A one-dimensional cluster A₂B₂ with contact forces

The real line holds two bosons A of mass 3 and two bosons B of mass 1. H = Σpᵢ²/2mᵢ + Σgᵢⱼδ(xᵢ − xⱼ) over six pairs (ħ = 1), where g(AA) = 0, g(AB) = −1 and g(BB) = 1. Is A₂B₂ stable, and where is the bottom E of its spectrum?

Decimal bounds, including those on the margin of stability, are rounded outwards (lower ones down, upper ones up). Percentages come from the printed bounds.

A pair of reduced mass μ has the cusp exp(−κ|x|), with κ = −μg: κ(AA) = 0 × 3/2 = 0, κ(AB) = 1 × 3/4 = 3/4 and κ(BB) = −1 × 1/2 = −1/2. So AB is bound at −½ × 3/4 × 1 = −3/8.

Hall–Post: the internal kinetic energy is the sum of the pairs' relative ones with weights (mᵢ + mⱼ)/8, and each weight divides that pair's energy. Dropping the BB repulsion leaves E ≥ −4 × (3/8)/(1/2) = −3.

Barta: E is at least the least Hψ/ψ of any positive ψ. The product ψ of the six cusps cancels every δ, and decays in each gap at the rate a = Σκ of the pairs spanning it. With vᵢ = −∂ᵢ ln ψ/mᵢ, the four orderings up to reflection have
ordering | a | v | Hψ/ψ = −Σ½mv² | probability
AABB | 3/2, 3, 1 | −1/2, −1/2, 2, 1 | −3/8 − 3/8 − 2 − 1/2 = −13/4 | 4/29
ABAB | 3/2, 1, 1 | −1/2, 1/2, 0, 1 | −3/8 − 1/8 − 1/2 = −1 | 12/29
ABBA | 3/2, 1, 3/2 | −1/2, 1/2, −1/2, 1/2 | −3/8 − 1/8 − 1/8 − 3/8 = −1 | 4/29
BAAB | 1, 1, 1 | −1, 0, 0, 1 | −1/2 − 1/2 = −1 | 9/29
The least value, in AABB, proves E ≥ −13/4 = −3.2500. The probabilities go as 1/Πa, halved for ABBA and BAAB with no separate mirror image, and averaging gives E ≤ −38/29 ≤ −1.3103.

The v need not be a gradient. Squaring ∂ᵢ + mᵢvᵢ proves E ≥ −max Σ½mv² whenever the separation speeds of two neighbours, before and after their exchange, add up to at least −2g: 0 for AA, 2 for AB and −2 for BB. The optimum rounds to this, with v reversed and negated in mirror images.
ordering | v | Σ½mv²
AABB | −0.32, −0.32, 1.47, 0.47 | 1.4981
ABAB | −0.69, 0.08, 0.29, 1.14 | 1.4933
ABBA | −0.65, 0.5, −0.5, 0.65 | 1.5175
BAAB | −1.23, 0, 0, 1.23 | 1.5129
In AABB, for instance, AA has 2 × 0 = 0, AB has 1.79 + 0.21 = 2 with ABAB and BB has 2 × (−1) = −2. Hence E ≥ −1.5175.

For an upper bound, let the rate in a gap depend freely on the two groups that it separates: a = 1.7 for A–AB₂, 1.1 for B–A₂B, 2.6 for A₂–B₂ and 1.4 for AB–AB.
ordering | probability | v | Σ½mv² | contacts Σga
AABB | 0.2044 | −17/30, −0.3, 1.5, 1.1 | 2.347 | −2.6 + 1.1 = −1.5
ABAB | 0.3795 | −17/30, 0.3, 0.1, 1.1 | 1.147 | −1.7 − 1.4 − 1.1 = −4.2
ABBA | 0.1228 | −17/30, 0.3, −0.3, 17/30 | 1.053 | −1.7 + 1.4 − 1.7 = −2
BAAB | 0.2933 | −1.1, −0.1, 0.1, 1.1 | 1.240 | −1.1 − 1.1 = −2.2
The unrounded entries give E ≤ −1.3836, and sums of 3, 8 and 24 such functions, with identical particles told apart and then symmetrized, give −1.3980, −1.4144 and −1.4221 (1.5 s).

Against E ≤ −1.4221, relative gaps are 111% for Hall–Post, 129% for Barta and 5.6% for the unrounded v, whose bound is −1.5024 (10 ms). Dropping the BB repulsion lowers that to −1.956. Uncertified, the optimum's multipliers (and the trial state) give probability 0.315 (0.379) to ABAB, 0.267 (0.276) to BAAB and 0.325 (0.243) to AABB, the trial state's three likeliest orderings, while ⟨δ⟩ is 0.64 (0.74) for AA, 0.82 (0.80) for AB and 0.29 (0.36) for BB.

The same bound on the fragments gives thresholds of at least −0.9029 for B + A₂B, −3/4 for AB + AB, at least −0.5770 for A + AB₂ and 0 for A₂ + B₂. So A₂B₂ is stable, by at least 0.5192, or about 37% of |E|.